Weighted clusters for the spin-1/2 Heisenberg model on the bilayer kagome lattice, J = (1, 0.3)

Spins 1/2 sit on the infinite bilayer kagome lattice. Its 2D cell has six sites (A1 to A6), and A2(0,1) is A2 shifted by (0,1) cells. Each cell's 15 bonds form two symmetry classes:
class 1, J₁ = 1: A1–A2, A1–A2(0,1), A1–A3, A1–A3(−1,1), A2–A3, A2–A3(−1,0), A4–A5, A4–A5(−1,1), A4–A6, A4–A6(0,1), A5–A6, A5–A6(1,0) (in a layer, making separate nets)
class 2, J₂ = 0.3: A1–A4, A2–A6, A3–A5 (rungs, making dimers)
H = Σ J Sᵢ·Sⱼ counts each bond once, with ħ = 1. Bound the ground-state energy per site, e.

Bounds are rounded outwards (lower ones down, upper ones up), and a tiny safety margin can shift even round values. Gaps and percentages come from the printed numbers.

Let c₁, c₂ be the means of ⟨S·S⟩ over each class. Then e = 2c₁ + 0.15 c₂. Adding angular momenta shows 4c₁ + c₂ ≥ −7/4 on a five-arm star (A1, A2, A3, A4, A2(0,1), A3(−1,1)) and 3c₁ ≥ −3/4 on a triangle (A1, A2, A3). Multiplying by 0.15 and 7/15 and summing gives e ≥ −0.6125.

Any state bounds e from above. These repeat a unit along the given cell vectors, perhaps with commuting or disjoint gates on top, so that interval arithmetic can evaluate them on the infinite lattice.
optimized unit | repeated by | e ≤
six unentangled spins | (1,0) (0,1) | −0.2875 + 10⁻⁶
six spins with 15 commuting gates exp(−iθSᶻSᶻ), one a bond, in local axes | (1,0) (0,1) | −0.4055
two 12-site clusters | (2,−2) (1,1) | −0.4014
two 12-site clusters joined by four 4-site gates | (2,0) (0,2) | −0.4245

For Anderson's cluster bound, spread one cell's total couplings, 12 for c₁ and 0.9 for c₂, over the matching terms in a cluster, to make an operator W. Averaged over its symmetry copies, ⟨W⟩ = 6e in the ground state, so e ≥ λ/6 for its lowest eigenvalue λ. The weights can be tuned, and other terms added with weights that cancel over equivalent places, since neither changes that average. These are six of 43 clusters tried with tuned weights, each the best trade-off of bound and simplicity in its size range, except V, picked as a weaker contrast:
I, A1 with four of its five neighbours: A1, A2, A3, A2(0,1), A4
II, A1 with its five neighbours: A1, A4, A2, A3, A2(0,1), A3(−1,1)
III, a class-1 triangle with eight of its nine neighbours: A1, A2, A3, A4, A5, A1(1,−1), A3(−1,1), A2(1,0), A2(0,1), A1(0,−1), A3(−1,0)
IV, a class-1 triangle with its nine neighbours: A1, A2, A3, A4, A5, A6, A1(0,−1), A2(1,0), A2(0,1), A3(−1,0), A1(1,−1), A3(−1,1)
V, a class-1 hexagon with six of its twelve neighbours: A1, A3, A2(1,0), A1(1,0), A3(0,1), A2(0,1), A4, A5, A4(1,0), A5(0,1), A6(1,0), A6(0,1)
VI, a class-1 triangle with its nine neighbours and two further sites: A1, A2, A3, A6, A4, A5, A1(1,−1), A3(−1,1), A2(1,0), A2(0,1), A1(0,−1), A3(−1,0), A4(0,−1), A5(−1,0)

The table has certified lower bounds on e, with the number of free weights in brackets. The gap is from a row's best bound to the best trial state's energy, relative to that energy's magnitude, 0.4245.
cluster | sites | bonds by class | equal weights | tuned weights | added pair terms | added four-site terms | gap | seconds
I | 5 | 4+1 | −0.7598 | −0.5543 (3) | −0.5493 (5) | −0.5455 (8) | 29% | <0.1
II | 6 | 6+1 | −0.6126 | −0.5216 (1) | none free | none free | 23% | <0.1
III | 11 | 13+2 | −0.5982 | −0.4981 (7) | −0.4955 (20) | not run | 17% | 0.3
IV | 12 | 15+3 | −0.5687 | −0.4961 (3) | −0.4937 (4) | −0.4891 (22) | 15% | 1
V | 12 | 12+6 | −0.9397 | none free | none free | none free | 121% | 0.1
VI | 14 | 18+5 | −0.5514 | −0.4942 (12) | −0.4897 (36) | not run | 15% | 5
On IV, tuned weights close 50% of the gap from −0.5687, added pair terms 1.7% and added four-site terms 3.2%. The 11 sites of III beat the 12 of V by 0.4442.

Number the sites of VI from 1 to 14. Each row's terms share its weight evenly.
for | terms | equal weight | mean in a ground state of that W | tuned weight
c₁ | 1–2, 2–3 | 4/3 | −0.144 | 3.422
c₁ | 1–3 | 2/3 | −0.444 | 1.696
c₁ | 1–8, 3–7 | 4/3 | 0.000 | 1.464
c₁ | 1–10, 3–9 | 4/3 | 0.000 | 1.464
c₁ | 2–11, 2–12 | 4/3 | −0.144 | 1.529
c₁ | 4–5, 4–6 | 4/3 | −0.144 | 0.483
c₁ | 4–13, 4–14 | 4/3 | −0.144 | 0.306
c₁ | 5–6 | 2/3 | −0.444 | 0.199
c₁ | 7–9, 8–10 | 4/3 | −0.750 | 0.86
c₁ | 11–12 | 2/3 | −0.444 | 0.494
c₁ | 13–14 | 2/3 | −0.444 | 0.083
c₂ | 1–5, 3–6 | 0.36 | −0.382 | 0.516
c₂ | 2–4 | 0.18 | −0.444 | 0.353
c₂ | 11–13, 12–14 | 0.36 | −0.382 | 0.031
Equal weights let c₁ be −0.750 on 7–9 but 0.000 on the equivalent 1–8. Tuning gives these two terms the weights 0.43 and 0.73, and both means become −0.229 in a mixture of the tuned W's lowest states. For total Sᶻ = 0, 1, 2, 3, 4, W's lowest levels are −2.9653, −2.9651, −2.9324, −2.8920, −2.3426, and no other sector goes below the least of them. With these rounded weights, interval Cholesky factorization proves W ≥ −2.9653, so e ≥ −0.4943. The table's −0.4942 comes from a separate certificate, with the weights tuned to seven decimals.

That optimum still tells apart operators that the lattice makes equivalent. Added terms equalize the set below, the best of up to four tried, using seven of the 24 further free weights.
added terms | mean beforehand | weight
S·S on 1–4, 3–4 | 0.079 | 0.011
S·S on 1–6, 3–5 | 0.077 | 0.038
S·S on 2–5, 2–6 | 0.083 | 0.21
S·S on 2–13, 2–14 | 0.096 | −0.423
S·S on 4–11, 4–12 | 0.110 | 0.11
S·S on 5–8, 6–7 | 0.111 | 0.14
S·S on 5–10, 6–9 | 0.111 | 0.14
S·S on 11–14, 12–13 | −0.077 | −0.226
The 14 earlier weights are now 3.572, 1.755, 1.451, 1.451, 1.719, 0.334, 0.244, 0.098, 0.797, 0.5, 0.079, 0.603, 0.385, −0.088. With this rounding, W ≥ −2.9398, so e ≥ −0.4900, a gain of 0.0043. The table's −0.4897 comes from a separate certificate, with all 36 free weights tuned to seven decimals.

The best lower bound is the table's entry for IV with added four-site terms, whose certificate isn't printed. So −0.4891 ≤ e ≤ −0.4245, which is 0.1370 to 0.2016 below the unentangled state's −0.2875. Diagonalizing 18 sites with periods (1,1) (1,−2) gives an uncertified −0.4749.
uncertified mean | optimum of cluster IV | best trial state | difference × coefficient in e
c₁ | −0.2268 | −0.2048 | 0.0440
c₂ | −0.2363 | −0.1003 | 0.0204
The last column adds up to 0.0644, which differs from cluster IV's gap of 0.0646 owing to rounding.

Retuning cluster IV, without added terms, at other values of J₂ gives these bounds, beside its uncertified means:
J₂ | e ≥ | c₁ | c₂
−0.3 | −0.4954 | −0.23 | 0.17
−0.1 | −0.4793 | −0.24 | 0.15
0.1 | −0.4772 | −0.24 | −0.12
0.5 | −0.5303 | −0.21 | −0.40
0.7 | −0.5729 | −0.21 | −0.45
1.1 | −0.6689 | −0.19 | −0.51
Used as a trial state at another J₂, the original ground state has energy e + (0.5 c₂)(J₂ − 0.3), which can't be below that row's bound. Since e ≤ −0.4245, J₂ = 1.1 gives c₂ ≥ (−0.6689 + 0.4245)/0.4 ≥ −0.611 and J₂ = −0.3 gives c₂ ≤ (−0.4954 + 0.4245)/(−0.3) ≤ 0.237.